Which excitation classes a density-matrix bound needs: BeSiH₂, (6e, 8o)

The model geometry is Cs, with these bond lengths in Å: Be–Si 1.99; each Si–H 1.66. Angles: H1–Si–H2 75°, H1–Si–Be 50°. H is the Coulomb Hamiltonian of 6 electrons in the 8 natural orbitals of a ¹A′ CASSCF/cc-pVDZ solution, with 7 inner orbitals (6 a′, 1 a″) kept full. This finite model is defined by its integrals in double precision, and its lower bounds say nothing about the continuum.

Orbitals (Cs labels; main atomic weights):
1 (a′): σ(Si–H); Si 3p 44%, H 1s 39%
2 (a″): σ(Si–H); H 1s 64%, Si 3p 28%
3 (a′): σ(Be–Si); Si 3p 49%, Be 2s 34%
4 (a′): mixed; Si 3p 42%, Be 2s 38%
5 (a″): σ*(Si–H); Si 3p 66%, H 1s 21%
6 (a′): σ*(Be–Si, Si–H); Si 3p 50%, Be 2p 17%
7 (a″): on Be; Be 2p 74%, H 1s 12%, non-valence 12%
8 (a′): nonbonding; Be 2p 51%, H 1s 28%

The determinant Φ with occupations |22200000⟩ lies at −304.5925 hartree. E is H's lowest singlet eigenvalue, in millihartree (mEh) from there, and −E will be called the correlation energy. If operators are sorted by whether each index is filled or empty in Φ, which classes tighten the lower bound?

Energy bounds are rounded outwards (lower ones down, upper ones up). The gaps and percentages that follow come from the printed numbers.

⟨H⟩ is linear in the one- and two-electron density matrices (the moments), so its minimum under conditions that every state obeys is a lower bound, here certified in interval arithmetic. The minimizing moments are called the optimum. With annihilators a, occupations n = a†a and their total N, ⟨B†B⟩ ≥ 0 for any linear combination B of monomials aa (D), a†a† (Q) or a†a (G). For aaa (T1) or a†aa (T2), the three-electron terms cancel in ⟨B†B + BB†⟩ ≥ 0. The moments are spin-invariant, and obey the sum rules ⟨X(N − 6)⟩ = ⟨XS_z⟩ = 0 for X = 1 or a†a.

Full CI (606 ¹A′ functions) gives a state Ψ with the leading weights |22200000⟩ 0.885, |22020000⟩ 0.060, |11201100⟩ 0.0064, |12110100⟩ 0.0051, |11200011⟩ 0.0042, |21111000⟩ 0.0039 and occupations 1.960, 1.955, 1.847, 0.141, 0.030, 0.028, 0.021, 0.018. Ψ proves E ≤ −87.259 and is numerically exact, so a lower bound's gap to that is its own slack. DQG gives E ≥ −99.18 in 0.2 s, a gap of 11.921 mEh, or 14% of the correlation energy.

Write o for an annihilator on the filled orbitals 1, 2 and 3, and v for one on the empty 4, 5, 6, 7 and 8. The column Φ has ⟨B†B⟩, or ⟨B†B + BB†⟩, in Φ for a monomial B on distinct spin orbitals. Moments are uncertified. Barring one class of monomials from the B of DQG gives:
class | monomials | Φ | E ≥ without it | factor on the gap
oo (D) | C(6,2) = 15 | 1 | −108.7 | ×1.80
ov (D) | 6×10 = 60 | 0 | −105.74 | ×1.55
vv (D) | C(10,2) = 45 | 0 | −110.4 | ×1.94
o†o† (Q) | C(6,2) = 15 | 0 | −101.16 | ×1.17
o†v† (Q) | 6×10 = 60 | 0 | −99.38 | ×1.02
v†v† (Q) | C(10,2) = 45 | 1 | −101.16 | ×1.17
o†o (G) | 6×6 = 36 | 0 | −118.7 | ×2.64
o†v (G) | 6×10 = 60 | 0 | −311 | ×18.8
v†o (G) | 10×6 = 60 | 1 | −278.6 | ×16.1
v†v (G) | 10×10 = 100 | 0 | −124.6 | ×3.13

Without vv, the optimum violates D, for example on orbitals 3 [σ(Be–Si)] and 4 [mixed]. Take B₁ = a₃↓a₃↑ and B₂ = a₄↓a₄↑.
rounded mean of | Ψ | optimum
B₁†B₁ = n₃↑n₃↓ | 0.914 | 0.892
B₂†B₂ = n₄↑n₄↓ | 0.064 | 0.052
B₁†B₂ = a†₃↑a†₃↓a₄↓a₄↑ | −0.240 | −0.260
In the last column the cross term's size exceeds the Cauchy–Schwarz limit √(0.892×0.052) = 0.215. For B = B₁ + 3B₂, ⟨B†B⟩ = 0.892 + 9×0.052 − 6×0.260 = −0.200, against 0.050 in Ψ.

Without o†o†, the optimum violates Q, for example on orbitals 1 [σ(Si–H)], 3 [σ(Be–Si)] and 4 [mixed]. Take B₁ = a†₄↑a†₄↓, B₂ = a†₃↑a†₃↓ and B₃ = a†₁↑a†₁↓.
rounded mean of | Ψ | optimum
B₁†B₁ = (1−n₄↑)(1−n₄↓) = 1 − n₄↑ − n₄↓ + n₄↑n₄↓ | 0.923 | 0.918
B₂†B₂ = (1−n₃↑)(1−n₃↓) = 1 − n₃↑ − n₃↓ + n₃↑n₃↓ | 0.067 | 0.074
B₃†B₃ = (1−n₁↑)(1−n₁↓) = 1 − n₁↑ − n₁↓ + n₁↑n₁↓ | 0.008 | 0.013
B₁†B₂ = a₄↓a₄↑a†₃↑a†₃↓ = a†₃↑a†₃↓a₄↓a₄↑ | −0.240 | −0.248
B₁†B₃ = a₄↓a₄↑a†₁↑a†₁↓ = a†₁↑a†₁↓a₄↓a₄↑ | −0.009 | −0.028
B₂†B₃ = a₃↓a₃↑a†₁↑a†₁↓ = a†₁↑a†₁↓a₃↓a₃↑ | 0.005 | −0.009
For B = B₁ + 3B₂ + 3B₃, the last column gives ⟨B†B⟩ = 0.918 + 9×0.074 + 9×0.013 − 6×0.248 − 6×0.028 − 18×0.009 = −0.117, against 0.194 in Ψ.

Without o†v, the optimum violates G, for example on orbitals 1 [σ(Si–H)], 3 [σ(Be–Si)], 4 [mixed] and 6 [σ*(Be–Si, Si–H)]. Take B₁ = a†₄↑a₃↑, B₂ = a†₃↓a₄↓ and B₃ = a†₁↑a₆↑.
rounded mean of | Ψ | optimum
B₁†B₁ = n₃↑(1−n₄↑) = n₃↑ − n₃↑n₄↑ | 0.923 | 0.833
B₂†B₂ = (1−n₃↓)n₄↓ = n₄↓ − n₃↓n₄↓ | 0.070 | 0.135
B₃†B₃ = (1−n₁↑)n₆↑ = n₆↑ − n₁↑n₆↑ | 0.010 | 0.091
B₁†B₂ = a†₃↑a₄↑a†₃↓a₄↓ = a†₃↑a†₃↓a₄↓a₄↑ | −0.240 | −0.330
B₁†B₃ = a†₃↑a₄↑a†₁↑a₆↑ = −a†₁↑a†₃↑a₆↑a₄↑ | −0.028 | −0.257
B₂†B₃ = a†₄↓a₃↓a†₁↑a₆↑ = −a†₁↑a†₄↓a₆↑a₃↓ | 0.010 | −0.013
For B = B₁ + 2B₂ + 2B₃, the last column gives ⟨B†B⟩ = 0.833 + 4×0.135 + 4×0.091 − 4×0.330 − 4×0.257 − 8×0.013 = −0.715, against 0.251 in Ψ.

Now add one three-index class to DQG. An eigenvalue is the least value of a condition's mean square over B with coefficients of norm 1, here at the DQG optimum (– if above −10⁻⁵).
class | monomials | Φ | eigenvalue | E ≥ | gap closed
ooo (T1) | C(6,3) = 20 | 1 | – | −99.18 | 0%
oov (T1) | C(6,2)×10 = 150 | 0 | −0.0030 | −98.96 | 1.8%
ovv (T1) | 6×C(10,2) = 270 | 0 | −0.0045 | −98.16 | 8.6%
vvv (T1) | C(10,3) = 120 | 1 | – | −99.18 | 0%
o†oo (T2) | 6×C(6,2) = 90 | 0 | – | −99.18 | 0%
o†ov (T2) | 6×6×10 = 360 | 0 | −0.0056 | −98.38 | 6.7%
o†vv (T2) | 6×C(10,2) = 270 | 1 | – | −99.18 | 0%
v†oo (T2) | 10×C(6,2) = 150 | 1 | – | −99.18 | 0%
v†ov (T2) | 10×6×10 = 600 | 0 | −0.0075 | −95.34 | 32%
v†vv (T2) | 10×C(10,2) = 450 | 0 | −0.0044 | −98.57 | 5.1%

Within v†ov, the DQG optimum violates T2, for example on orbitals 2 [σ(Si–H)], 4 [mixed], 5 [σ*(Si–H)] and 7 [on Be]. Take B₁ = a†₇↓a₄↑a₂↑, B₂ = a†₄↓a₇↑a₂↑ and B₃ = a†₄↓a₅↑a₂↑ (braces are anticommutators).
rounded mean of | Ψ | DQG
{B₁†, B₁} = n₂↑n₄↑(1−n₇↓) + (1−n₂↑)(1−n₄↑)n₇↓ = n₇↓ + n₂↑n₄↑ − n₂↑n₇↓ − n₄↑n₇↓ | 0.0701 | 0.0803
{B₂†, B₂} = n₂↑(1−n₄↓)n₇↑ + (1−n₂↑)n₄↓(1−n₇↑) | 0.0070 | 0.0039
{B₃†, B₃} = n₂↑(1−n₄↓)n₅↑ + (1−n₂↑)n₄↓(1−n₅↑) | 0.0068 | 0.0031
{B₁†, B₂} = −[n₂↑ + (1−n₂↑)]a†₄↑a†₄↓a₇↓a₇↑ = −a†₄↑a†₄↓a₇↓a₇↑ | −0.0083 | −0.0150
{B₁†, B₃} = −[n₂↑ + (1−n₂↑)]a†₄↑a†₄↓a₇↓a₅↑ = −a†₄↑a†₄↓a₇↓a₅↑ | 0.0044 | 0.0048
{B₂†, B₃} = [n₂↑(1−n₄↓) − (1−n₂↑)n₄↓]a†₇↑a₅↑ = (n₂↑ − n₄↓)a†₇↑a₅↑ | 0.0019 | 0.0023
For B = B₁ + 4B₂ − 3B₃, the last column gives ⟨B†B + BB†⟩ = 0.0803 + 16×0.0039 + 9×0.0031 − 8×0.0150 − 6×0.0048 − 24×0.0023 = −0.0334, against 0.1049 in Ψ. Alone, this 3×3 block gives E ≥ −99.16, closing 0.2% of the gap.

Two classes in the same B also bring their cross terms. The best six of the 21 pairs within T1 or T2:
pair | their separate shares | E ≥ | gap closed
o†vv with v†ov | 0% and 32% | −93.07 | 51%
o†ov with v†vv | 6.7% and 5.1% | −93.55 | 47%
o†oo with v†ov | 0% and 32% | −93.79 | 45%
o†ov with v†ov | 6.7% and 32% | −93.98 | 44%
v†ov with v†vv | 32% and 5.1% | −94.50 | 39%
v†oo with v†ov | 0% and 32% | −95.30 | 33%

Across o†vv and v†ov, the DQG optimum violates T2, for example on orbitals 2 [σ(Si–H)], 3 [σ(Be–Si)], 4 [mixed], 5 [σ*(Si–H)] and 7 [on Be]. Take B₁ = a†₃↓a₇↑a₅↑, B₂ = a†₇↓a₄↑a₂↑ and B₃ = a†₄↓a₇↑a₂↑, with {B₁†, B₂} = 0.
rounded mean of | Ψ | DQG
{B₁†, B₁} = (1−n₃↓)n₅↑n₇↑ + n₃↓(1−n₅↑)(1−n₇↑) = n₃↓ − n₃↓n₅↑ − n₃↓n₇↑ + n₅↑n₇↑ | 0.9055 | 0.9015
{B₂†, B₂} = n₂↑n₄↑(1−n₇↓) + (1−n₂↑)(1−n₄↑)n₇↓ | 0.0701 | 0.0803
{B₃†, B₃} = n₂↑(1−n₄↓)n₇↑ + (1−n₂↑)n₄↓(1−n₇↑) | 0.0070 | 0.0039
{B₁†, B₃} = [n₇↑ + (1−n₇↑)]a†₄↓a†₅↑a₃↓a₂↑ = a†₄↓a†₅↑a₃↓a₂↑ | 0.0365 | 0.0456
{B₂†, B₃} = −[n₂↑ + (1−n₂↑)]a†₄↑a†₄↓a₇↓a₇↑ = −a†₄↑a†₄↓a₇↓a₇↑ | −0.0083 | −0.0150
For B = B₁ − 3B₂ − 14B₃, the last column gives ⟨B†B + BB†⟩ = 0.9015 + 9×0.0803 + 196×0.0039 − 28×0.0456 − 84×0.0150 = −0.1482, against 1.1892 in Ψ. Alone, this 3×3 block gains next to nothing.

Across o†ov and v†vv, the DQG optimum violates T2, for example on orbitals 1 [σ(Si–H)], 3 [σ(Be–Si)], 4 [mixed], 5 [σ*(Si–H)] and 6 [σ*(Be–Si, Si–H)]. Take B₁ = a†₃↓a₆↑a₁↑, B₂ = a†₅↓a₅↑a₄↑ and B₃ = a†₆↓a₆↑a₄↑, with {B₁†, B₂} = 0.
rounded mean of | Ψ | DQG
{B₁†, B₁} = n₁↑(1−n₃↓)n₆↑ + (1−n₁↑)n₃↓(1−n₆↑) = n₃↓ − n₁↑n₃↓ + n₁↑n₆↑ − n₃↓n₆↑ | 0.00999 | 0.00398
{B₂†, B₂} = n₄↑n₅↑(1−n₅↓) + (1−n₄↑)(1−n₅↑)n₅↓ | 0.00749 | 0.00369
{B₃†, B₃} = n₄↑n₆↑(1−n₆↓) + (1−n₄↑)(1−n₆↑)n₆↓ | 0.00666 | 0.00344
{B₁†, B₃} = [n₆↑ + (1−n₆↑)]a†₁↑a†₆↓a₄↑a₃↓ = a†₁↑a†₆↓a₄↑a₃↓ | 0.00145 | 0.00329
{B₂†, B₃} = [n₄↑ + (1−n₄↑)]a†₅↑a†₆↓a₆↑a₅↓ = a†₅↑a†₆↓a₆↑a₅↓ | −0.00293 | −0.00270
For B = B₁ − B₂ − 2B₃, the last column gives ⟨B†B + BB†⟩ = 0.00398 + 0.00369 + 4×0.00344 − 4×0.00329 − 4×0.00270 = −0.00253, against 0.02660 in Ψ. Alone, this 3×3 block gives E ≥ −99.16, closing 0.2% of the gap.

From the best pair, classes are added according to the eigenvalue that they expose at the last optimum.
added | eigenvalue | spin-adapted operators | E ≥ | gap over −E | DQG gap closed | seconds
o†vv, v†ov | −0.010 | 330 | −93.07 | 6.7% | 51% | 0.5
o†oo | −0.0057 | 366 | −91.25 | 4.6% | 67% | 0.6
o†ov | −0.0032 | 501 | −89.98 | 3.1% | 77% | 1.4
v†vv | −0.0020 | 676 | −88.289 | 1.2% | 91% | 2.9
v†oo | −0.00023 | 736 | −87.676 | 0.48% | 97% | 3.4
ooo, oov, ovv, vvv | not calculated | 960 | −87.676 | 0.48% | 97% | 3.7

With 34% of the operators, o†vv and v†ov bring 53% of what all of T1 and T2 bring.